Is the CCSD density matrix that of any state? Methyl hydroperoxide (CH₃OOH) with its C–O1–O2–H4 dihedral at 120°, (6e, 6o)

The model geometry is Cs, with these bond lengths in Å: C–O1 1.40; O1–O2 1.43; C–H1, C–H2 1.09; C–H3 1.09; O2–H4 0.97. Angles: O2–O1–C 109°, H3–C–O1 104°, H1–C–O1 111°, H4–O2–O1 102°. Dihedrals: H1–C–O1–O2 61°, O2–O1–C–H3 180°, H4–O2–O1–C 180°. From there the two halves turn rigidly about O1–O2, until the dihedral C–O1–O2–H4 is 120°. H is the Coulomb Hamiltonian of 6 electrons in the 6 natural orbitals of a singlet CASSCF/cc-pVDZ solution, with 10 inner orbitals kept full. This finite model is defined by its integrals in double precision, and its lower bounds say nothing about the continuum.

Orbitals (main atomic weights):
1: σ(C–H3); C 2p 45%, H3 1s 42%
2: σ(O2–H4); O2 2p 65%, H4 1s 29%
3: σ(O1–O2); O2 2p 49%, O1 2p 47%
4: σ*(O1–O2); O1 2p 43%, O2 2p 42%
5: σ*(O2–H4); H4 1s 60%, O2 2p 22%, non-valence 10%
6: σ*(C–H3); H3 1s 52%, C 2p 29%

The determinant Φ with occupations |222000⟩ lies at −189.8133 hartree. E is H's lowest singlet eigenvalue, in millihartree (mEh) from there, and −E will be called the correlation energy. Which positivity conditions do the CCSD moments break, and does that take the CCSD energy below E?

Energy bounds are rounded outwards (lower ones down, upper ones up), and the Hartree–Fock, MP2, CCSD and CCSD(T) energies towards E. The bounds' gaps, and the percentages that follow, come from the printed numbers.

⟨H⟩ is linear in the one- and two-electron density matrices (the moments), so its minimum under conditions that every state obeys is a lower bound, here certified in interval arithmetic. The minimizing moments are called the optimum. With annihilators a, occupations n = a†a and their total N, ⟨B†B⟩ ≥ 0 for any linear combination B of monomials aa (D), a†a† (Q) or a†a (G). For aaa (T1) or a†aa (T2), the three-electron terms cancel in ⟨B†B + BB†⟩ ≥ 0. The moments are spin-invariant, and obey the sum rules ⟨X(N − 6)⟩ = ⟨XS_z⟩ = 0 for X = 1 or a†a.

Full CI (175 singlet functions) gives a state Ψ with the leading weights |222000⟩ 0.949, |220200⟩ 0.028, |202020⟩ 0.0091, |022002⟩ 0.0079, |211110⟩ 0.0038, |200220⟩ 0.00040. Ψ proves E ≤ −88.877 and is numerically exact, so a lower bound's gap to that is its own slack. MP2, CCSD (iterated from the CISD amplitudes) and CCSD(T) are floating-point values for the same H, on the restricted Hartree–Fock solution that Φ relaxes to. Its HOMO–LUMO gap is 0.99 hartree. In mEh from Φ, it lies at −0.073, MP2 at −62.670, CCSD at −88.632 and CCSD(T) at −88.737.

The CCSD moments are symmetrized matrix elements between its left (Λ) and right states. They obey the sum rules and give its energy, but since the two states differ, squares need not be positive. Like the optima, they are uncertified. In this selection, n with no arrow counts both spins.
rounded mean of | Ψ | CCSD | DQG+T1+T2 | DQG
n₁ | 1.983 | 1.983 | 1.983 | 1.982
n₂ | 1.976 | 1.977 | 1.976 | 1.974
n₃ | 1.938 | 1.939 | 1.938 | 1.936
n₄ | 0.062 | 0.062 | 0.062 | 0.064
n₅ | 0.023 | 0.023 | 0.024 | 0.026
n₆ | 0.017 | 0.017 | 0.018 | 0.018
a†₄↑a†₄↓a₃↓a₃↑ | −0.166 | −0.166 | −0.166 | −0.169
a†₅↑a†₅↓a₂↓a₂↑ | −0.097 | −0.097 | −0.097 | −0.101
a†₆↑a†₆↓a₁↓a₁↑ | −0.090 | −0.090 | −0.090 | −0.091

An eigenvalue is the least value of a condition's mean square over B with coefficients of norm 1. For the CCSD moments:
condition | eigenvalue | its operator B
D | −0.00006 | 0.76 a₅↓a₅↑ − 0.62 a₄↓a₄↑ − 0.10 a₃↓a₃↑ + …
Q | −0.00005 | 0.69 a†₂↑a†₂↓ − 0.68 a†₃↑a†₃↓ − 0.14 a†₁↑a†₃↓ + 0.14 a†₁↓a†₃↑ − 0.11 a†₄↑a†₄↓ + …
G | −0.00008 | 0.57 a†₂↑a₅↑ + 0.57 a†₂↓a₅↓ + 0.39 a†₃↑a₄↑ + 0.39 a†₃↓a₄↓ + 0.14 a†₁↑a₆↑ + …
T1 | above −10⁻⁵ | –
T2 | −0.00012 | 0.50 n₄↓a₃↑ + 0.42 n₄↑a₃↑ − 0.29 n₃↓a₃↑ − 0.27 n₆↑a₁↑ − 0.26 n₆↓a₁↑ + …

CCSD violates D, for example on orbitals 2 [σ(O2–H4)], 3 [σ(O1–O2)], 4 [σ*(O1–O2)] and 5 [σ*(O2–H4)]. Take B₁ = a₃↑a₂↑ and B₂ = a₅↑a₄↑.
rounded mean of | Ψ | CCSD
B₁†B₁ = n₂↑n₃↑ | 0.958008 | 0.957995
B₂†B₂ = n₄↑n₅↑ | 0.000903 | 0.000469
B₁†B₂ = a†₂↑a†₃↑a₅↑a₄↑ | −0.021759 | −0.021333
In the last column the cross term's size exceeds the Cauchy–Schwarz limit √(0.957995×0.000469) = 0.021197. For B = B₁ + 43B₂, ⟨B†B⟩ = 0.957995 + 1849×0.000469 − 86×0.021333 = −0.009462, against 0.756381 in Ψ.

CCSD violates Q, for example on orbitals 2 [σ(O2–H4)], 3 [σ(O1–O2)], 4 [σ*(O1–O2)] and 5 [σ*(O2–H4)]. Take B₁ = a†₄↑a†₅↑ and B₂ = a†₂↑a†₃↑.
rounded mean of | Ψ | CCSD
B₁†B₁ = (1−n₄↑)(1−n₅↑) = 1 − n₄↑ − n₅↑ + n₄↑n₅↑ | 0.958068 | 0.958054
B₂†B₂ = (1−n₂↑)(1−n₃↑) = 1 − n₂↑ − n₃↑ + n₂↑n₃↑ | 0.000902 | 0.000468
B₁†B₂ = a₅↑a₄↑a†₂↑a†₃↑ = a†₂↑a†₃↑a₅↑a₄↑ | −0.021759 | −0.021333
In the last column the cross term's size exceeds the Cauchy–Schwarz limit √(0.958054×0.000468) = 0.021175. For B = B₁ + 42B₂, ⟨B†B⟩ = 0.958054 + 1764×0.000468 − 84×0.021333 = −0.008366, against 0.721440 in Ψ.

The lower bounds L are:
conditions | L | gap over −E | seconds
DQ | −205.894 | 132% | 0.2
DQG | −91.461 | 2.9% | 0.4
DQG+T1 | −89.361 | 0.54% | 0.6
DQG+T1+T2 | −88.949 | 0.081% | 2.2
Each comes with an identity ⟨H⟩ − L = a sum of squares, which holds for any moments that obey the sum rules. Split by condition, the certificates found give, in mEh:
certificate | moments | D | Q | G | T1 | T2 | rounding | ⟨H⟩ − L
DQ | Ψ | 61.649 | 55.368 | – | – | – | 0.000 | 117.017
DQ | CCSD | 62.276 | 54.986 | – | – | – | 0.000 | 117.262
DQG | Ψ | 0.193 | 0.250 | 2.139 | – | – | 0.002 | 2.584
DQG | CCSD | 0.202 | 0.247 | 2.380 | – | – | 0.000 | 2.829
DQG+T1 | Ψ | 0.052 | 0.073 | 0.255 | 0.103 | – | 0.001 | 0.484
DQG+T1 | CCSD | −0.008 | −0.023 | 0.630 | 0.130 | – | 0.000 | 0.729
DQG+T1+T2 | Ψ | 0.000 | 0.000 | 0.048 | 0.003 | 0.021 | 0.000 | 0.072
DQG+T1+T2 | CCSD | 0.001 | 0.000 | 0.134 | 0.006 | 0.176 | 0.000 | 0.317

CCSD is at least 0.245 mEh above E (about 0.28% of −E), although no state has its moments. CCSD(T) is at least 0.140 mEh above E (about 0.16% of −E). MP2 is at least 26.207 mEh above E (about 29% of −E).